An electron in an orthorhombic nanocrystal with 12 facets

In nm, the crystal is cut out by x ≤ 3, y ≤ 4, x + y ≤ 5 and y + z ≤ 6, with their images under all sign changes. Bound the lowest eigenvalue λ of the continuum −∇² with hard walls, and the confinement energy 38.1λ/m meV for an effective mass of m = 0.25 electron masses.

Bounds are rounded outwards (lower ones down, upper ones up). Gaps, percentages and energies in meV come from the printed bounds.

facet | copies | corners | area | distance from (0, 0, 0) | copies×area/distance
x = 3 | 2 | (3, −2, −4), (3, 0, −6), (3, 2, −4), (3, 2, 4), (3, 0, 6), (3, −2, 4) | 40 | 3 | 80/3
y = 4 | 2 | (−1, 4, −2), (−1, 4, 2), (1, 4, 2), (1, 4, −2) | 8 | 4 | 4
x + y = 5 | 4 | (3, 2, −4), (1, 4, −2), (1, 4, 2), (3, 2, 4) | 12√2 | 5√2/2 | 96/5
y + z = 6 | 4 | (−1, 4, 2), (−3, 2, 4), (−3, 0, 6), (3, 0, 6), (3, 2, 4), (1, 4, 2) | 20√2 | 3√2 | 80/3

The volume is 80 + 64/3 + 80 + 160 = 1024/3, and a ball of that volume has a lower level (Faber–Krahn), so λ ≥ 0.5250. A trial state that is constant on scaled copies of the surface gives λ ≤ π²Σ(area/distance)/(3×volume) ≈ π²×76.533/(3×341.33), at most 0.7377.

The section at height z or −z has the area S = 40 for 0 ≤ z ≤ 2, 40 + 4z − 2z² for 2 ≤ z ≤ 4 and 72 − 12z for 4 ≤ z ≤ 6. By Faber–Krahn in the plane it costs at least V = (2.4048255…)²π/S, so the lowest level of −f″ + Vf is a lower bound. With each slab's least V, integrate −f″ + Vf = 0.555f downwards from f(6) = 0:

down to z | largest S | V ≥ | −f′/f
5.6 | 4.800 | 3.78 | 2.92
5.2 | 9.600 | 1.89 | 1.63
4.8 | 14.40 | 1.26 | 1.17
4.4 | 19.20 | 0.946 | 0.907
4 | 24.00 | 0.757 | 0.726
3.6 | 28.48 | 0.637 | 0.589
3.2 | 32.32 | 0.562 | 0.479
2.8 | 35.52 | 0.511 | 0.387
2.4 | 38.08 | 0.477 | 0.308
2 | 40.00 | 0.454 | 0.238
1.6 | 40.00 | 0.454 | 0.180
1.2 | 40.00 | 0.454 | 0.130
0.8 | 40.00 | 0.454 | 0.085
0.4 | 40.00 | 0.454 | 0.043
0 | 40.00 | 0.454 | 0.0021

With no node and f still growing at the middle, λ ≥ 0.555. Among states even under x → −x, y → −y and z → −z, Liu's Crouzeix–Raviart bound (10336 faces) puts the first two levels above 0.577 and 1.32. Given the second, Lehmann–Goerisch turns each Ritz upper bound into a lower one, here with polynomials on 69 tetrahedra:

degree | functions | lower | upper | gap/upper | time
2 | 95 | 0.602 | 0.618 | 2.6% | 20 ms
3 | 315 | 0.60894 | 0.60950 | 0.092% | 50 ms
4 | 742 | 0.60916 | 0.60927 | 0.018% | 0.1 s
6 | 2493 | 0.609211 | 0.609226 | 0.0025% | 0.5 s

With 0.609211 ≤ λ ≤ 0.609226, the energy is 92.8437 to 92.8461 meV, of which Faber–Krahn proves 86% and the slices 91%. The lowest level that is odd under x → −x lies in [1.48298, 1.48355], by the same method, so it is 133.16 to 133.25 meV higher. The lowest level that is odd under y → −y lies in [1.23531, 1.23578], by the same method, so it is 95.415 to 95.490 meV higher. The lowest level that is odd under z → −z lies in [0.98056, 0.98069], by the same method, so it is 56.591 to 56.614 meV higher.